Temple's bound with a proved gap for a 16-site piece of the square lattice in the Hubbard model

The sites, with one orbital each, lie on a square grid:

 1   2   3       4   5
 6       7   8   9  10
11  12  13  14  15
                16

The 19 nearest-neighbour bonds are 1–2–3, 4–5, 7–8–9–10, 11–12–13–14–15–16, 1–6, 3–7, 4–9, 5–10, 6–11, 7–13, 8–14 and 9–15. The Hamiltonian is H = −t Σ hᵢⱼ + U Σ nᵢ↑nᵢ↓, where hᵢⱼ = Σσ (c†ᵢσ cⱼσ + h.c.) hops along a bond. Here t = 1 and U = 3, so energies are in units of t.

With four electrons and total spin 0, this finite lattice model has 5,440 multiplets, with energies E₀ ≤ E₁ ≤ …. We bound E₀ from both sides, using only products of the Hamiltonian with vectors.

Bounds are rounded outwards: lower ones (including Temple's ρ) down, and upper ones (the mean energies) up. Differences and percentages come from the printed numbers.

Temple's inequality says that a state with mean energy m and variance σ² gives E₀ ≥ m − σ²/(ρ − m), provided that m < ρ ≤ E₁. It follows from ⟨(H − E₀)(H − ρ)⟩ ≥ 0. A Ritz value for E₁ is an upper bound, so it can't serve as ρ. But the repulsion is positive, so no level Eⱼ falls as U grows, and at U = 0 all are known. The one-electron levels are ±2.7416, ±2.0769, ±1.7103, ±1.4637, ±1.2693, ±0.6152, ±0.3362 and 0 (twice). Listing their occupations from the lowest up, the free singlets begin:

level | occupations | energy
E₀ | 22 | −9.6370
E₁ | 211 | −9.2704
E₂ | 2101 | −9.0238
E₃ | 202 | −8.9038
E₄ | 21001 | −8.8294
E₅ | 2011 | −8.6572

The free E₁ gives ρ = −9.271, but at U = 3 the best trial state has m = −9.051318, which is above it. So start from E₄ ≥ −8.830 and raise U in steps, with the start and the steps planned from the numerical low spectrum up to the final U. Eⱼ ≥ x means that at most j levels lie below x, so finding i of them in a window under x leaves at most j − i below the window, there and at all larger U. Residuals verify each value to 10⁻⁴ (0.06 s in all, without the planning).

U | known | eigenvalues found below that | conclusion
0.2 | E₄ ≥ −8.830 | −8.8447 | E₃ ≥ −8.845
0.55 | E₃ ≥ −8.845 | −8.8551 | E₂ ≥ −8.856
1.5 | E₂ ≥ −8.856 | −8.8617 | E₁ ≥ −8.862

So ρ = −8.862 is valid at U = 3, whereas such a chain from E₂ or E₃ is estimated to end near −9.03 or −8.92. The trial states are Lanczos vectors grown from the free ground singlet, which has Σ⟨nᵢ↑nᵢ↓⟩ = 0.0024 + 0.0032 + 0.0075 + 2×0.0197 + 0.0125 + 0.0025 + 0.0376 + 0.0299 + 0.0931 + 0.0039 + 0.0094 + 0.0440 + 0.0271 + 0.0193 + 0.0004 = 0.3322, and so m ≈ −9.6370 + 3×0.3322. The tridiagonal matrix begins with −8.64, −0.85, −0.66, 3.78, 0.46 on its diagonal and 1.54, 3.03, 5.55, 6.01 beside it. Lehmann's bound is Temple's for the vector of the same Krylov space that makes it highest. Widths are shares of the 0.411 that m gains in all.

Lanczos steps | m ≥ E₀ | σ² | ρ − m | Temple | width | Lehmann | width
0 | −8.640 | 2.39 | −0.222 | no bound | – | no bound | –
1 | −8.935 | 0.323 | 0.073 | −13.4 | 1086% | −13.0 | 989%
2 | −8.979 | 0.187 | 0.117 | −10.58 | 390% | −10.00 | 248%
3 | −9.001 | 0.0908 | 0.139 | −9.66 | 160% | −9.38 | 92%
4 | −9.018 | 0.0748 | 0.156 | −9.50 | 117% | −9.22 | 49%
6 | −9.037 | 0.03026 | 0.175 | −9.21 | 42% | −9.101 | 16%
8 | −9.047 | 0.0133 | 0.185 | −9.119 | 18% | −9.071 | 5.8%
10 | −9.0501 | 0.00368 | 0.1881 | −9.070 | 4.8% | −9.0578 | 1.9%
12 | −9.05098 | 0.00101 | 0.18898 | −9.0564 | 1.3% | −9.0533 | 0.56%
15 | −9.05126 | 0.000179 | 0.18926 | −9.05221 | 0.23% | −9.05165 | 0.095%
20 | −9.051318 | 0.0000076 | 0.189318 | −9.051359 | 0.010% | −9.051336 | 0.0044%

Taking E₀ ≈ −9.051318, after six steps the upper bound is off by 0.014 and Temple's by 0.16. The inequality allows the admixed states to sit at ρ, 0.189 above E₀, while their typical excitation energy σ²/(m − E₀) is 0.03026/0.014 ≈ 2.2. The numerical E₁ ≈ −8.599 in place of ρ would narrow Temple's last bracket by a factor of 2.39. Temple's last bound is −9.051359, and Lehmann's best gives −9.051336 ≤ E₀ ≤ −9.051318. This singlet is nondegenerate, with the next at least 0.189318 higher.